Ground state of 12 particles with the Yukawa repulsion exp(−3r)/r in a 2D harmonic trap

12 identical classical particles move in 2 dimensions, each with the energy U = ρ²/2 at distance ρ from the centre. Each of the 66 pairs adds v = exp(−3r)/r, with r the straight-line distance. Enclose the lowest energy E₀ over all configurations.

Bounds, including the cost of any other n, are rounded outwards (lower ones down, upper ones up). Gaps come from the printed bounds, and shares of the gap are rounded so that they add up.

The tangent in r² at r = 1.18 gives v ≥ 0.080401 − 0.040085r² (rounded outwards). As Σ_pairs r² ≤ 12 Σρ², each particle is left with U − 0.48102ρ² ≥ 0, and E₀ ≥ 5.30. A regular 12-gon at ρ = 1.07 has the distances 0.554, 1.07, 1.513, 1.853, 2.067, 2.14. Unrounded, they give v = 0.343, 0.0377, 0.00706, 0.00208, 0.000981, 0.000761, with U = 0.5725, so E₀ ≤ 11.57.

The best of 600 numerical descents (4 mirror lines), with its particles grouped by ρ, and with distances and energies from the unrounded positions:
particles | ρ | azimuths φ (°) | nearest r | ΣU | Σv within
4 | 0.485 | 45 135 225 315 | 0.686 | 0.4701 | 0.8582
8 | 1.09 to 1.2 | 0 45 90 135 180 225 270 315 | 0.71 to 0.82 | 5.2351 | 0.6959
Pairs between rows add 1.7049. The total, verified and rounded up, gives E₀ ≤ 8.965.

Let K(x, x′) = Σ_m K_m(ρ, ρ′) cos m(φ − φ′). If each K_m is a positive semidefinite form in a few functions of ρ, then Σ_ij K, with i = j included, is a sum of squares. Subtracting it and sharing the one-body terms among the pairs gives E₀ ≥ 66 min [v − 2K(x, x′) + W(x) + W(x′)] with W = [U − K(x, x)]/11. With functions adapted to the trial configuration above, a semidefinite program picks K at sampled positions, and the minimum is then bounded rigorously on small cells, and far out by the growth of U. Its dual, the relaxed optimum, is a pair distribution that no configuration need have. The table gives its (uncertified) particle count and mean ρ in zones cut midway between the rows above. Gaps are relative to 12a|v′(a)| = 6.18, with a = 0.715 the median nearest distance.
functions for m = 0, 1, … | relaxed optimum | lower bound | gap | seconds
3 1 1 1 | 9.33 at 0.61, 2.67 at 1.29 | 6.31 | 43% | 6.1
4 2 2 1 1 | 4.12 at 0.48, 7.88 at 1.06 | 8.057 | 15% | 6.2
5 3 3 2 2 1 1 1 | 3.68 at 0.47, 8.32 at 1.1 | 8.794 | 2.8% | 7.3
6 5 4 4 3 3 2 2 2 1 1 1 | 3.62 at 0.46, 8.38 at 1.12 | 8.935 | 0.49% | 11
8 7 6 6 5 5 4 4 3 3 3 2 2 2 1 1 | 3.55 at 0.46, 8.45 at 1.12 | 8.949 | 0.26% | 17

A harmonic costs nothing on a thin ring where its own sum vanishes. On the trial's largest row, the unrounded angles give Σ_ij cos m(φ − φ′) = 0, 0, 0, 0, 0, 0, 0, 64, 0, 0, 0, 0, 0, 0 for m = 1 to 14. Of the best kernel's gap of 0.016 (with shares from unrounded values), 44% is the trial's Σ_ij K, led by m = 0 (34%) and m = 4 (7%). Passing from sampled positions to whole cells loses 17%, and the rest is pairs above the minimum.

The number n of particles with ρ < 0.8125 is 4 in the trial and 3.55 in the best kernel's relaxed optimum. Once n is fixed, pairs with two, one or no particles there can have separate minima. For n = 4 a new kernel gives 6 × 0.138802 + 32 × 0.136375 + 28 × 0.134106 ≥ 8.951. One more kernel is made for n = 0 to 3 together and one for n = 5 to 12 together (57 s in all), and each n takes the best bound from any kernel, the earlier ones included:
n | E, at least
0 to 1 | 9.119
2 | 9.045
3 | 8.968
4 | 8.951
5 | 8.993
6 | 9.042
7 to 12 | 9.091
Every ground state thus has n = 4, and any other n costs at least 0.003 more. In all, 8.951 ≤ E₀ ≤ 8.965, a gap of 0.23% against the tangent's 59%.